Choosing moments to bound the energy of a C₁₂H₁₂ hydrocarbon with one hexagon in the Pariser–Parr–Pople model

The molecule is C₁₂H₁₂, with the SMILES C=CC=C1C=C(C=C)C=CC1=C. Its 12 carbons, numbered in that order, have one π orbital each, and the 12 bonds are 1–2–…–8, 9–10–11–12, 4–11 and 6–9. The Hamiltonian is H = −Σ tᵢⱼhᵢⱼ + U Σ nᵢ↑nᵢ↓ + Σ Vᵢⱼ(nᵢ − 1)(nⱼ − 1), where hᵢⱼ = Σσ (c†ᵢσ cⱼσ + h.c.) hops along a bond. The hopping tᵢⱼ is 2.2 eV on 2–3, 4–5, 4–11, 6–7, 6–9 and 10–11, and 2.6 eV on the other bonds, with U = 11.13 eV. The geometry is idealized as flat, with bonds of 1.4 Å, regular rings, radial bonds from the rings and 120° angles in the chains; 1–2–3–4, 2–3–4–11 and 5–6–7–8 are trans. The last sum has each pair of atoms once. At r Å apart, Vᵢⱼ is the Mataga–Nishimoto form U/(1 + Ur/14.4) rounded to 0.01 eV, which at the shortest distances gives 5.35 eV at 1.40 Å, 3.87 eV at 2.425 Å and 3.52 eV at 2.80 Å.

E₀ is the lowest energy of this finite lattice model with 12 π electrons. Which of 11 families of constraints raise a lower bound on it most cheaply?

Bounds are rounded outwards (lower ones down, upper ones up). Unless stated otherwise, gaps and percentages come from the printed numbers.

The Hückel levels are ±5.398, ±4.069, ±3.544, ±2.484, ±2.150 and ±0.743 eV, so 12 free electrons close a shell below a gap of 1.486 eV, at a total of −36.78 eV. With the interaction, the best determinant found, which breaks spin symmetry with |n↑ − n↓| up to 0.69, gives E₀ ≤ −19.6418 eV, and a Lanczos vector of spin 0 over 853,776 determinants gives E₀ ≤ −22.4648 eV. Their difference, 2.8230 eV, serves as the correlation energy.

A ground state makes the matrix ⟨A†B⟩ positive semidefinite for A, B in any list of operators, and has ⟨A†(Σnᵢ − 12)⟩ = 0, so the least ⟨H⟩ under these conditions is a lower bound. The first list has 1, cᵢσ, nᵢ, nᵢ↑nᵢ↓, cᵢ↑cᵢ↓, the spins Sᵢ and their adjoints. Averaging over spin rotations and particle–hole conjugation leaves 312 unknown moments, and the bound is −36.7765 eV, which up to rounding is no better than dropping the interaction. No state has the optimal moments found. They make atom 7 empty, single and double with probabilities p₀ = 0.000, p₁ = 1.000 and p₂ = 0.000, for which Cauchy–Schwarz limits √(⟨h₆₇⟩² + ⟨h₇₈⟩²) to √(8p₁)(√p₀ + √p₂) = 0.00, yet they have √(0.754² + 1.841²) = 1.99.

At atom 4 the equations of motion are
  [c₄↑, H] = −2.6c₃↑ − 2.2c₅↑ − 2.2c₁₁↑ + 11.13n₄↓c₄↑ + φc₄↑,
  [n₄↓c₄↑, H] = 11.13n₄↓c₄↑ + φn₄↓c₄↑ − 2.6(n₄↓c₃↑ − S⁻₄c₃↓ + c†₃↓c₄↑c₄↓) − 2.2(n₄↓c₅↑ − S⁻₄c₅↓ + c†₅↓c₄↑c₄↓) − 2.2(n₄↓c₁₁↑ − S⁻₄c₁₁↓ + c†₁₁↓c₄↑c₄↓),
where φ = 5.35(n₃ − 1) + 5.35(n₅ − 1) + 5.35(n₁₁ − 1) + 3.87(n₂ − 1) + … is the potential of the other atoms.
They suggest some of these 11 candidates, each taken together with adjoints, spin-rotated images and i ↔ j:
- Hubbard operators: nᵢ↓cᵢ↑ on the 12 atoms
- bond hops: c†ᵢσ cⱼσ′ on the 12 bonds
- spin-dressed electrons: Sᶻᵢcⱼ↑ + S⁻ᵢcⱼ↓ on the 12 bonds
- charge-dressed electrons: nᵢcⱼ↑ on the 12 bonds
- pair-dressed holes: c†ⱼ↓cᵢ↑cᵢ↓ on the 12 bonds
- electron triples: cᵢ↑cᵢ↓cⱼ↑ on the 12 bonds
- distant spin dressings: Sᶻᵢcₖ↑ + S⁻ᵢcₖ↓ on the 15 pairs i, k two bonds apart
- distant pair dressings: c†ₖ↓cᵢ↑cᵢ↓ on the 15 pairs i, k two bonds apart
- two-site density matrices: ρ ⪰ 0 on the 12 bonds
- three-site density matrices: ρ ⪰ 0 on the 15 connected triples
- stationarity conditions: ⟨[H, A†B]⟩ = 0, true of any eigenstate, for A and B of the form cᵢ↑ or nᵢ↓cᵢ↑

Each round tries every candidate left. The table gives the share of the remaining gap that it closes, and in brackets the moments that it adds. Of those that close at least 2% and a third of the round's largest share, the best per added moment is kept. A row ends when its family is kept. We stop after six rounds. Figures for sets whose bounds aren't printed use unrounded values.

candidate | round 1 | round 2 | round 3 | round 4 | round 5 | round 6
Hubbard operators | 76% (96) | 65% (84)
bond hops | 87% (369) | 79% (369) | 51% (369)
spin-dressed electrons | 0% (249) | 38% (237) | 33% (357) | 45% (342)
charge-dressed electrons | 58% (249) | 34% (237) | 41% (357) | 18% (342) | 26% (546) | 19% (486)
pair-dressed holes | 48% (222) | 20% (222) | 6% (342) | 14% (312) | 17% (546) | 10% (486)
electron triples | 0% (159) | 4% (147) | 0% (147) | 3% (132) | 1% (132) | 0.3% (102)
distant spin dressings | 0% (345) | 9% (345) | 14% (495) | 25% (495) | 20% (765) | 18% (765)
distant pair dressings | 0% (374) | 4% (374) | 10% (524) | 3% (524) | 6% (818) | 7% (758)
two-site density matrices | 37% (12)
three-site density matrices | 70% (552) | 53% (540) | 33% (510) | 22% (435) | 23% (375)
stationarity conditions | 0% (132) | 0% (132) | 0% (132) | 0% (132) | 0% (132) | 0% (132)

round | added | moments | largest block | seconds for the kept set | E₀ ≥ | gap/correlation energy
1 | two-site density matrices | 324 | 13 | 0.3 | −31.5435 | 322%
2 | Hubbard operators | 408 | 24 | 0.3 | −25.6820 | 114%
3 | bond hops | 777 | 25 | 1.0 | −24.0392 | 56%
4 | spin-dressed electrons | 1119 | 48 | 2.0 | −23.3381 | 31%
5 | three-site density matrices | 1494 | 48 | 5.0 | −23.1365 | 24%
6 | charge-dressed electrons | 1980 | 72 | 8.0 | −23.0068 | 19%

The spin-dressed electrons work together with the two-site density matrices: they raise the bound by under 0.001 eV in round 1, but by 3.493 eV in round 2. Once the Hubbard operators are in, the gain from bond hops falls from 7.196 eV to 1.6428 eV. Leaving one family out of the final set multiplies its gap by 1.00 (two-site density matrices), 1.44 (Hubbard operators), 1.93 (bond hops), 1.92 (spin-dressed electrons), 1.19 (three-site density matrices) and 1.24 (charge-dressed electrons).

Here are some uncertified moments of the optima found, beside the trial state's. Some spin correlations are left out.

moment | round 1 | round 2 | round 6 | trial state
⟨n₁↑n₁↓⟩ | 0.080 | 0.107 | 0.121 | 0.126
⟨n₂↑n₂↓⟩ | 0.080 | 0.151 | 0.149 | 0.149
⟨n₃↑n₃↓⟩ | 0.057 | 0.128 | 0.136 | 0.144
⟨n₄↑n₄↓⟩ | 0.053 | 0.160 | 0.163 | 0.167
⟨n₅↑n₅↓⟩ | 0.046 | 0.146 | 0.145 | 0.151
⟨h₁₂⟩ | 1.468 | 1.524 | 1.553 | 1.622
⟨h₂₃⟩ | 1.243 | 0.965 | 0.809 | 0.703
⟨h₃₄⟩ | 1.228 | 1.249 | 1.314 | 1.403
⟨h₄₅⟩ | 1.154 | 0.963 | 0.860 | 0.741
⟨h₄,₁₁⟩ | 0.854 | 0.784 | 0.738 | 0.672
⟨S₁·S₂⟩ | – | – | −0.453 | −0.483
⟨S₂·S₃⟩ | – | – | −0.157 | −0.108
⟨S₃·S₄⟩ | – | – | −0.339 | −0.363
⟨S₄·S₅⟩ | – | – | −0.165 | −0.109

The mean occupations per one-electron orbital, each rounded on its own, are:

level | round 1 | round 2 | round 6 | trial state
−5.398 | 1.991 | 1.977 | 1.945 | 1.943
−4.069 | 1.983 | 1.955 | 1.920 | 1.914
−3.544 | 1.940 | 1.943 | 1.911 | 1.899
−2.484 | 1.963 | 1.894 | 1.870 | 1.862
−2.150 | 1.981 | 1.865 | 1.856 | 1.853
−0.743 | 1.903 | 1.517 | 1.640 | 1.707
0.743 | 0.097 | 0.483 | 0.360 | 0.293
2.150 | 0.019 | 0.136 | 0.144 | 0.147
2.484 | 0.037 | 0.106 | 0.130 | 0.138
3.544 | 0.060 | 0.057 | 0.089 | 0.101
4.069 | 0.017 | 0.045 | 0.080 | 0.086
5.398 | 0.009 | 0.023 | 0.055 | 0.057

With the multipliers checked in interval arithmetic, the families kept give −23.0068 ≤ E₀ ≤ −22.4648 eV.